CO₃²⁹⁺ as an irregular planar cluster: a lower bound from the local energy, built term by term

An electron moves around these fixed nuclei, with positions (x, y, z) in bohr:
  1: charge 6 at (0.06, 0.19, 0)
  2: charge 8 at (−0.16, 0.09, 0)
  3: charge 8 at (0.21, −0.03, 0)
  4: charge 8 at (−0.07, −0.13, 0)
E is the ground-state energy. In atomic units, without the constant repulsion between the nuclei, H = −∇²/2 + V, where V is the sum over the nuclei of −(charge)/(distance from the nucleus). Write Δ for ∇².
A variational calculation with many Gaussians gives E ≈ −123.7 (computed). The task is to prove a lower bound without a basis set.

Terms that are alike share a coefficient, and are written as sums:
  Σ is over all the nuclei
  Σ_A is over nucleus 1
  Σ_B is over nucleus 2
  Σ_C is over nucleus 3
  Σ_D is over nucleus 4
  Σ_K is over the pair (1, 2), 0.24 apart
  Σ_M is over the pair (2, 4), 0.24 apart
  Σ_N is over the pair (3, 4), 0.30 apart
  Σ_O is over the pair (1, 4), 0.35 apart
  Σ_T is over the triple (1, 2, 4)
Inside a sum, a, b and d are the electron's distances from the first, second and third nucleus. So |∇a| = 1 and Δa = 2/a, and c = ∇a·∇b is the cosine of the angle between the directions to the two nuclei. Also r² = x² + y² + z².

The local energy of φ = exp(−S) is
  W = Hφ/φ = V + ΔS/2 − |∇S|²/2.
For any state ψ, integration by parts gives ⟨ψ|H − W|ψ⟩ = ∫|∇ψ − ψ∇φ/φ|²/2 ≥ 0, so E ≥ inf W (Barta's inequality). Here S must be finite inside the region. It may have cusps, but no kink across a surface, which would add a delta function to W. W is concave in the coefficients of S, so optimizing them is a convex problem with one constraint for each configuration, and only a few constraints are active. Adding a multiple of f to S changes W at the rate Δf/2 − ∇S·∇f. It can raise the best bound by at most its coefficient times the sum of these rates, weighted by the active constraints' Lagrange multipliers. Limits are for ε → 0⁺. Where W diverges, the constraint is that its leading coefficient is not negative, and the rates are those of that coefficient. The rates use the printed coefficients. Multipliers and optimized values are only computed. The multipliers add up to 1, apart from those where W diverges, and negligible ones are left out. “Proved” means that W ≥ the bound was verified for all configurations by interval arithmetic on boxes, with 1/r as a coordinate far away, and with each pole bounded through its coefficient. Proved bounds are rounded down, and the gaps and their percentages come from the bounds and E as printed.

Start with S = α Σ_A(a) + β Σ_B(a) + γ Σ_C(a) + δ Σ_D(a), a product of orbitals on all the nuclei. W's poles at the nuclei must not be negative, so α ≥ 6, β ≥ 8, γ ≥ 8 and δ ≥ 8. But far away all the ∇a are parallel, so |∇S|² tends to at least 900, and the best bound is only −450. S needs each cusp only near its own nucleus.

Each new term comes from a scan of simple ones, with additive constants sized from the variational calculation. Every candidate in turn is added, with all the coefficients roughly optimized, and one is picked by how close its bound comes to the computed E, with a penalty for a long formula. The other candidates shown are sampled afterwards, favouring those that gain, but leaving out any that beat it or nearly tie. Pairs of the candidates shown are tried too, though some may be skipped. A pair is kept only if it looks clearly better than those tried that include the term picked and have no tiny coefficient. The search also tries dropping a term that it added earlier. These tries are reported only when they are adopted.

Round 1. About 470 candidates are tried for a term ηf, including these:
  f = ln(Σ(exp(−6a))), for which, with m for the sum, ∇m = Σ((−6 exp(−6a))∇a), Δm = Σ((36 − 12/a) exp(−6a)) and Δf = Δm/m − |∇m|²/m².
  f = Σ_N(ln(0.05 + ab)), Δf = Σ_N(2a/(b(0.05 + ab)) + 2b/(a(0.05 + ab)) + 2c/(0.05 + ab) − a²/(0.05 + ab)² − b²/(0.05 + ab)² − 2abc/(0.05 + ab)²).
  f = Σ_K(1/(0.05 + ab)), Δf = Σ_K(−2a/(b(0.05 + ab)²) − 2b/(a(0.05 + ab)²) − 2c/(0.05 + ab)² + 2a²/(0.05 + ab)³ + 2b²/(0.05 + ab)³ + 4abc/(0.05 + ab)³).
  f = Σ_N(ln(0.02 + ab)), Δf = Σ_N(2a/(b(0.02 + ab)) + 2b/(a(0.02 + ab)) + 2c/(0.02 + ab) − a²/(0.02 + ab)² − b²/(0.02 + ab)² − 2abc/(0.02 + ab)²).
  f = Σ_N(ln(a² + b²)), Δf = Σ_N(12/(a² + b²) − 4a²/(a² + b²)² − 4b²/(a² + b²)² − 8abc/(a² + b²)²).
With all the coefficients optimized again:
  f | best η | bound
  ln(Σ(exp(−6a))) | −2.0 | −129
  Σ_N(ln(0.05 + ab)) | 2.0 | −265
  Σ_K(1/(0.05 + ab)) | −0.11 | −295
  Σ_N(ln(0.02 + ab)) | 1.0 | −289
  Σ_N(ln(a² + b²)) | no gain (meaning under about 1% of what is left to gain)
Keep ln(Σ(exp(−6a))), so that S = α Σ_A(a) + β Σ_B(a) + γ Σ_C(a) + δ Σ_D(a) + η ln(Σ(exp(−6a))).
With η = −1.98, δ = 0.6, γ = 0.2, β = 1 and α = −0.5, E ≥ −129.2 is proved, which leaves a gap of 5.5 to the computed E.
At the optimum, the active constraints are:
  (1) (−0.021, −0.01, 0.094), 0.16 from nucleus 4: multiplier 0.56
  (2) (−0.176, 0.158, 0), 0.070 from nucleus 2: multiplier 0.27
  (3) (−0.043, −0.177, 0), 0.054 from nucleus 4: multiplier 0.15
  (4) (0.26, −0.01, 0), 0.054 from nucleus 3: multiplier 0.02

Round 2. About 390 candidates are tried for a term ζf, including these:
  f = Σ_O(a/(0.5 + b)), Δf = Σ_O(2/(a(0.5 + b)) − 2a/(b(0.5 + b)²) − 2c/(0.5 + b)² + 2a/(0.5 + b)³).
  f = Σ_T(abd/(a + b + d)²).
  f = x²/√(1/200 + r²), Δf = −7x²/((1/200 + r²)√(1/200 + r²)) + 3r²x²/((1/200 + r²)²√(1/200 + r²)) + 2/√(1/200 + r²).
  f = ln(0.2 Σ_A(exp(−8a)) + Σ_B(exp(−8a)) + Σ_C(exp(−8a)) + Σ_D(exp(−8a))).
  f = ln(Σ_A(exp(−10a)) + Σ_B(exp(−10a)) + Σ_C(exp(−10a)) + 0.03 Σ_D(exp(−10a))).
  f = ln(0.1 Σ_A(exp(−4a)) + Σ_B(exp(−4a)) + Σ_C(exp(−4a)) + Σ_D(exp(−4a))).
  f = Σ_A(ln(0.2 + a)), Δf = Σ_A(2/(a(0.2 + a)) − 1/(0.2 + a)²).
With all the coefficients optimized again:
  f | rates at (1), (2), (3), (4) | weighted sum | best ζ | bound
  Σ_O(a/(0.5 + b)) | 3.73, 3.18, −21.8, −0.572 | −0.33 | no gain
  Σ_T(abd/(a + b + d)²) | −0.37, −0.028, 0.91, −0.81 | −0.094 | −1.9 | −128.9
  x²/√(1/200 + r²) | 8.3, −2.9, 6.4, −16 | 4.5 | 0.20 | −128.4
  ln(0.2 Σ_A(exp(−8a)) + Σ_B(exp(−8a)) + Σ_C(exp(−8a)) + Σ_D(exp(−8a))) | 7.1, −8.0, −31, −34 | −3.5 | −0.40 | −128.1
  ln(Σ_A(exp(−10a)) + Σ_B(exp(−10a)) + Σ_C(exp(−10a)) + 0.03 Σ_D(exp(−10a))) | 14, −14, 47, −49 | 10 | 0.16 | −127.8
  ln(0.1 Σ_A(exp(−4a)) + Σ_B(exp(−4a)) + Σ_C(exp(−4a)) + Σ_D(exp(−4a))) | −2.0, 4.4, −7.2, −3.9 | −1.1 | −0.98 | −128.1
  Σ_A(ln(0.2 + a)) | 1.9, −2.4, −14, −9.3 | −1.9 | −0.44 | −128.4
Keep ln(Σ_A(exp(−10a)) + Σ_B(exp(−10a)) + Σ_C(exp(−10a)) + 0.03 Σ_D(exp(−10a))), so that S = α Σ_A(a) + β Σ_B(a) + γ Σ_C(a) + δ Σ_D(a) + η ln(Σ(exp(−6a))) + ζ ln(Σ_A(exp(−10a)) + Σ_B(exp(−10a)) + Σ_C(exp(−10a)) + 0.03 Σ_D(exp(−10a))).
With ζ = 0.16, η = −2.2, δ = −0.25, γ = 0.9, β = 1.87 and α = −1, E ≥ −128 is proved, which leaves a gap of 4.3.

Round 3. About 370 candidates are tried for a term κf, including these:
  f = Σ_O(ab/(0.2 + a + b)), Δf = Σ_O(2a/(b(0.2 + a + b)) + 2b/(a(0.2 + a + b)) + 2c/(0.2 + a + b) − 2a(2 + c)/(0.2 + a + b)² − 2b(2 + c)/(0.2 + a + b)² + 4ab(1 + c)/(0.2 + a + b)³).
  f = Σ_B(ln(0.05 + a²)), Δf = Σ_B(6/(0.05 + a²) − 4a²/(0.05 + a²)²).
  f = Σ_B(√(0.05 + a²)), Δf = Σ_B(3/√(0.05 + a²) − a²/((0.05 + a²)√(0.05 + a²))).
  f = Σ_M(1/(a + b)), Δf = Σ_M(−2/(a(a + b)²) − 2/(b(a + b)²) + 4(1 + c)/(a + b)³).
  f = Σ_B(ln(0.005 + a²)), Δf = Σ_B(6/(0.005 + a²) − 4a²/(0.005 + a²)²).
  f = Σ_K(ln(a + b)), Δf = Σ_K(2/(a(a + b)) + 2/(b(a + b)) − 2(1 + c)/(a + b)²).
  f = x²/√(1/200 + r²).
With all the coefficients optimized again:
  f | best κ | bound
  Σ_O(ab/(0.2 + a + b)) | −0.60 | −127.7
  Σ_B(ln(0.05 + a²)) | 0.18 | −126.9
  Σ_B(√(0.05 + a²)) | 1.2 | −127.1
  Σ_M(1/(a + b)) | 0.0081 | −127.6
  Σ_B(ln(0.005 + a²)) | −0.044 | −127.5
  Σ_K(ln(a + b)) | −0.13 | −127.2
  x²/√(1/200 + r²) | 0.090 | −127.7
Keep Σ_B(ln(0.05 + a²)), so that S = α Σ_A(a) + β Σ_B(a) + γ Σ_C(a) + δ Σ_D(a) + η ln(Σ(exp(−6a))) + ζ ln(Σ_A(exp(−10a)) + Σ_B(exp(−10a)) + Σ_C(exp(−10a)) + 0.03 Σ_D(exp(−10a))) + κ Σ_B(ln(0.05 + a²)).
With κ = 0.2, ζ = 0.2, η = −2.3, δ = −0.4, γ = 1, β = 1.07 and α = −1, E ≥ −127.1 is proved, which leaves a gap of 3.4.

Round 4. About 370 candidates are tried for a term νf, including these:
  f = Σ_M(ab/(a + b)), Δf = Σ_M(2a/(b(a + b)) + 2b/(a(a + b)) + 2c/(a + b) − 2a(2 + c)/(a + b)² − 2b(2 + c)/(a + b)² + 4ab(1 + c)/(a + b)³).
  f = Σ_O(ln(0.05 + ab)), Δf = Σ_O(2a/(b(0.05 + ab)) + 2b/(a(0.05 + ab)) + 2c/(0.05 + ab) − a²/(0.05 + ab)² − b²/(0.05 + ab)² − 2abc/(0.05 + ab)²).
  f = Σ_N((a − b)³), Δf = Σ_N(−6a²/b + 30a + 6b²/a − 30b − 12ac + 12bc).
  f = Σ_K(ln(a² + b²)), Δf = Σ_K(12/(a² + b²) − 4a²/(a² + b²)² − 4b²/(a² + b²)² − 8abc/(a² + b²)²).
With all the coefficients optimized again:
  f | best ν | bound
  Σ_M(ab/(a + b)) | no gain
  Σ_O(ln(0.05 + ab)) | no gain
  Σ_N((a − b)³) | 1.3 | −126.4
  Σ_K(ln(a² + b²)) | −0.047 | −126.3
Keep Σ_K(ln(a² + b²)), so that S = α Σ_A(a) + β Σ_B(a) + γ Σ_C(a) + δ Σ_D(a) + η ln(Σ(exp(−6a))) + ζ ln(Σ_A(exp(−10a)) + Σ_B(exp(−10a)) + Σ_C(exp(−10a)) + 0.03 Σ_D(exp(−10a))) + κ Σ_B(ln(0.05 + a²)) + ν Σ_K(ln(a² + b²)).
With ν = −0.05, κ = 0.24, ζ = 0.23, η = −2.34, δ = −0.63, γ = 1.3, β = 1.22 and α = −0.93, E ≥ −126.5 is proved, which leaves a gap of 2.8.

So far, S = −0.93 Σ_A(a) + 1.22 Σ_B(a) + 1.3 Σ_C(a) − 0.63 Σ_D(a) − 2.34 ln(Σ(exp(−6a))) + 0.23 ln(Σ_A(exp(−10a)) + Σ_B(exp(−10a)) + Σ_C(exp(−10a)) + 0.03 Σ_D(exp(−10a))) + 0.24 Σ_B(ln(0.05 + a²)) − 0.05 Σ_K(ln(a² + b²))
gives E ≥ −126.5. The gap is 2.3% of the binding energy, −E.

The search went further. Those steps are left out, as each gained little or was not proved, but they did lead to a better bound. The best one proved is E ≥ −126.1, which leaves a gap of 2.4, and comes from
  S = −0.95 Σ_A(a) + 1.17 Σ_B(a) + 1.05 Σ_C(a) − 0.47 Σ_D(a) − 2.33 ln(Σ(exp(−6a))) + 0.22 ln(Σ_A(exp(−10a)) + Σ_B(exp(−10a)) + Σ_C(exp(−10a)) + 0.03 Σ_D(exp(−10a))) + 0.22 Σ_B(ln(0.05 + a²)) − 0.035 Σ_K(ln(a² + b²)) + 0.9 Σ_N((a − b)³).